Weighted clusters for the spin-1/2 Heisenberg model in a field on a modulated checkerboard lattice, J = (0.3, 0.2, 1, 0.2), h = 1.5

Spins 1/2 sit on an infinite checkerboard lattice with a periodic pattern of couplings. Its 2D cell has four sites (A1 to A4), and A2(−1,0) is A2 shifted by (−1,0) cells. Each cell's twelve bonds form four symmetry classes:
class 1, J₁ = 0.3: A1–A4, A2–A3 (making dimers)
class 2, J₂ = 0.2: A1–A2, A1–A3, A2–A4, A3–A4 (making squares)
class 3, J₃ = 1: A1–A2(−1,0), A1–A3(0,−1), A2–A4(0,−1), A3–A4(−1,0) (making squares)
class 4, J₄ = 0.2: A1–A4(−1,−1), A2–A3(1,−1) (making dimers)
H = Σ J Sᵢ·Sⱼ − h Σ Sᶻᵢ counts each bond once, with h = 1.5 and ħ = 1. Bound the ground-state energy per site, e.

Bounds are rounded outwards (lower ones down, upper ones up), and a tiny safety margin can shift even round values. Unless stated otherwise, gaps and percentages come from the printed numbers.

Let c₁, c₂, c₃, c₄ be the means of ⟨S·S⟩ over each class and m that of ⟨Sᶻ⟩ over the sites. Then e = 0.15 c₁ + 0.2 c₂ + c₃ + 0.1 c₄ − 1.5 m. Let each bond take the field (15/29)|J| from each end. One bond splits by its total Sᶻ, with levels −0.225, 0.075, −93/1160, 267/1160 in class 1; −0.15, 0.05, −31/580, 89/580 in classes 2 and 4; −0.75, 0.25, −31/116, 89/116 in class 3. Term by term, e ≥ −(1/2) × 0.225 − (3/2) × 0.15 − 0.75 = −1.0875.

Any state bounds e from above. These repeat a unit along the given cell vectors, perhaps with commuting or disjoint gates on top, so that interval arithmetic can evaluate them on the infinite lattice.
optimized unit | repeated by | e ≤
eight unentangled spins | (1,0) (0,2) | −0.4875 + 10⁻⁶
eight spins with 24 commuting gates exp(−iθSᶻSᶻ), one a bond, in local axes | (1,0) (0,2) | −0.5468
one 16-site cluster | (2,0) (1,−2) | −0.5809
one 16-site cluster joined by three 4-site gates | (2,0) (1,−2) | −0.5809

For Anderson's cluster bound, spread one cell's total couplings, 0.6 for c₁, 0.8 for c₂, 4 for c₃, 0.4 for c₄ and −6 for m, over the matching terms in a cluster, to make an operator W. Averaged over its symmetry copies, ⟨W⟩ = 4e in the ground state, so e ≥ λ/4 for its lowest eigenvalue λ. The weights can be tuned, and other terms added with weights that cancel over equivalent places, since neither changes that average. These are five of 38 clusters tried with tuned weights, each the best trade-off of bound and simplicity in its size range, except IV, picked as a weaker contrast:
I, A1 with its six neighbours: A1, A4(−1,−1), A4, A2(−1,0), A3(0,−1), A2, A3
II, A1 with its six neighbours and two further sites: A1, A4(−1,−1), A4, A2(−1,0), A3(0,−1), A2, A3, A2(0,−1), A3(−1,0)
III, a square with its eight neighbours: A1, A2, A4(0,−1), A3(0,−1), A1(1,0), A2(−1,0), A3(1,−1), A4(−1,−1), A3, A4, A1(0,−1), A2(0,−1)
IV, a tetrahedron with eight of its twelve neighbours: A1, A2(−1,0), A3(0,−1), A4(−1,−1), A2, A3, A1(−1,0), A1(0,−1), A4(−1,0), A4(0,−1), A2(−1,−1), A3(−1,−1)
V, a class-1 bond with its eight neighbours and four further sites: A1, A4, A2, A3, A1(1,1), A4(−1,−1), A2(−1,0), A2(0,1), A3(1,0), A3(0,−1), A1(1,0), A1(0,1), A4(−1,0), A4(0,−1)

The table has certified lower bounds on e, with the number of free weights in brackets. The gap is from a row's best bound to the best trial state's energy, relative to that energy's magnitude, 0.5809.
cluster | sites | bonds by class | equal weights | tuned weights | added pair terms | added three-site terms | gap | seconds
I | 7 | 2+4+4+2 | −0.7646 | −0.6015 (8) | −0.5970 (16) | −0.5967 (30) | 2.7% | 0.6
II | 9 | 4+4+4+2 | −0.8628 | −0.5990 (10) | −0.5951 (28) | −0.5941 (85) | 2.3% | 3
III | 12 | 4+8+8+4 | −0.7215 | −0.5949 (6) | −0.5931 (22) | −0.5928 (82) | 2.0% | 10
IV | 12 | 4+8+8+2 | −0.6307 | −0.6164 (2) | −0.6159 (4) | −0.6159 (8) | 6.0% | 3
V | 14 | 2+8+12+6 | −0.6433 | −0.5942 (10) | −0.5914 (38) | not run | 1.8% | 26
On V, tuned weights close 79% of the gap from −0.6433 and added pair terms 4.5%. The 9 sites of II beat the 12 of IV by 0.0218.

Number the sites of III from 1 to 12. Each row's terms share its weight evenly.
for | terms | equal weight | mean in a ground state of that W | tuned weight
c₁ | 1–10, 2–9, 3–11, 4–12 | 0.6 | −0.075 | 0.6
c₂ | 1–2, 3–4 | 0.2 | −0.034 | 0.36
c₂ | 1–9, 2–10, 3–12, 4–11 | 0.4 | −0.042 | 0.36
c₂ | 9–10, 11–12 | 0.2 | 0.248 | 0.08
c₃ | 1–4, 2–3 | 1 | −0.479 | 1.37
c₃ | 1–6, 2–5, 3–7, 4–8 | 2 | −0.498 | 1.94
c₃ | 5–7, 6–8 | 1 | −0.489 | 0.69
c₄ | 1–8, 2–7, 3–5, 4–6 | 0.4 | 0.246 | 0.4
m | 1, 2, 3, 4 | −2 | −0.019 | −3.71
m | 5, 6, 7, 8 | −2 | 0.029 | −1.9
m | 9, 10, 11, 12 | −2 | 0.490 | −0.39
Equal weights let m be −0.019 on site 1 but 0.490 on the equivalent site 9. Tuning gives these two terms the weights −0.93 and −0.098, and both means become 0.233 in a mixture of the tuned W's lowest states. For total Sᶻ = 1, 2, 3, 4, 5, W's lowest levels are −2.3444, −2.3786, −2.3803, −2.3701, −2.0219, and no other sector goes below the least of them. With these rounded weights, interval Cholesky factorization proves W ≥ −2.3803, so e ≥ −0.5951. The table's −0.5949 comes from a separate certificate, with the weights tuned to seven decimals.

That optimum still tells apart operators that the lattice makes equivalent. Added terms equalize the sets (a) and (b) in turn, each the best of up to four tried, using three of the 16 further free weights.
set | added terms | mean just before its turn | weight
(a) | SˣSˣ + SʸSʸ on 1–12, 2–11, 3–9, 4–10 | 0.114 | −0.366
(a) | SˣSˣ + SʸSʸ on 5–9, 6–10, 7–11, 8–12 | 0.129 | 0.366
(b) | SˣSˣ + SʸSʸ on 1–2, 3–4 | −0.026 | −0.071
(b) | SˣSˣ + SʸSʸ on 1–9, 2–10, 3–12, 4–11 | −0.030 | −0.006
(b) | SˣSˣ + SʸSʸ on 9–10, 11–12 | 0.023 | 0.077
The eleven earlier weights are now 0.6, 0.396, 0.38, 0.024, 1.486, 2.054, 0.46, 0.4, −4.077, −1.562, −0.361. With this rounding, W ≥ −2.3738, so e ≥ −0.5935, a gain of 0.0016. With unrounded weights, the two steps bring 52% and 48% of the gain. The table's −0.5931 comes from a separate certificate, with all 22 free weights tuned to seven decimals.

The best lower bound is the table's entry for V with added pair terms, whose certificate isn't printed. So −0.5914 ≤ e ≤ −0.5809, which is 0.0934 to 0.1039 below the unentangled state's −0.4875. Diagonalizing 16 sites with periods (2,0) (0,2) gives an uncertified −0.5904.
uncertified mean | optimum of cluster V | best trial state | difference × coefficient in e
c₁ | −0.0429 | 0.0528 | 0.0144
c₂ | 0.0192 | 0.0426 | 0.0047
c₃ | −0.2465 | −0.2473 | −0.0008
c₄ | 0.2456 | 0.2488 | 0.0003
m | 0.2445 | 0.2500 | −0.0083
The last column adds up to 0.0103, which differs from cluster V's gap of 0.0105 owing to rounding.

Retuning cluster III, without added terms, at other values of h gives these bounds, beside some of its uncertified means:
h | e ≥ | m
0 | −0.4917 | 0.00
0.5 | −0.4941 | 0.01
1 | −0.5148 | 0.09
2 | −0.7224 | 0.28
2.5 | −0.8876 | 0.45
3.5 | −1.3876 | 0.50
Used as a trial state at another h, the original ground state has energy e + (−m)(h − 1.5), which can't be below that row's bound. Since e ≤ −0.5809, h = 2 gives m ≤ (−0.7224 + 0.5809)/(−0.5) ≤ 0.283 and h = 1 gives m ≥ (−0.5148 + 0.5809)/0.5 ≥ 0.132.